Sums of squares for a spin-½ chain of period two with XX, XZ, YY, X and Z terms

Each cell n ∈ ℤ has two spins ½, with Pauli matrices (Xₙ, Yₙ, Zₙ) and (X′ₙ, Y′ₙ, Z′ₙ), and

H = Σₙ [X′ₙXₙ₊₁ + X′ₙZₙ₊₁ + 0.5 YₙY′ₙ − 2 X′ₙ − Z′ₙ].

Bound the ground-state energy per cell, e, by writing H as a constant plus squares.

Bounds are rounded outwards (lower ones down, upper ones up), but values after ≈ are rounded to the nearest. Gaps come from the printed numbers.

Term by term, e ≥ −5.5. Anticommuting terms do better: (0.5Y₁Y′₁ − 2X′₁ − Z′₁)² = 5.25 and (X′₁X₂ + X′₁Z₂)² = 2, so e ≥ −√5.25 − √2 ≥ −3.706.

A square A†A has a nonnegative mean, and a Pauli string's lies in [−1, 1]. Write ≃ for equality once summed over translates.
A = 3 + 8iY′₁ − 8Z′₁ + 4Y₁Y′₁ + 4iY₁Z′₁ has A†A = 169 − 160X′₁ − 48Z′₁ + 24Y₁Y′₁.
B = 7 − 2Z′₁ + Y₁Y′₁ + 5X′₁X₂ + 5X′₁Z₂ has B†B = 104 − 28Z′₁ + 14Y₁Y′₁ + 70X′₁X₂ + 70X′₁Z₂.
The summand of H is then ≃ (1/80) A†A + (1/70) B†B − 403/112, so e ≥ −403/112 ≈ −3.5982.

Matrix-product states of bond dimension χ give e ≤ −3.583207 (χ = 2 to 32). From its unrounded means, the best has ⟨A†A⟩ = 0.39 and ⟨B†B⟩ = 0.71. With their weights these contribute 0.0049 + 0.0101 = 0.0150, which up to rounding is its excess over −403/112. The best product state found has −3.557647, which puts the correlation energy at about 0.025560. Gaps to −3.583207 below are fractions of that.

A semidefinite program finds the best squares built from all strings, of limited length, in a window of sites (ordered 1, 1′, 2, …), with leftover terms of H bounded by their size:

most factors | most sites spanned | window | strings | e ≥ | gap | time
1 | 1 | 4 | 13 | −3.614 | 120% | 0.02 s
1 | 1 | 12 | 37 | −3.614 | 120% | 0.04 s
2 | 2 | 4 | 40 | −3.583276 | 0.27% | 0.05 s
2 | 2 | 10 | 112 | −3.583210 | 0.012% | 0.8 s

So −3.583210 ≤ e ≤ −3.583207. The lower bound comes from the row (2, 2, 10), by a separate certificate that is not printed.

uncertified mean | best row's optimum | trial state
X′ₙXₙ₊₁ | −0.671 | −0.671
X′ₙZₙ₊₁ | −0.671 | −0.671
YₙY′ₙ | −0.102 | −0.102
X′ₙ | 0.954 | 0.954
Z′ₙ | 0.280 | 0.280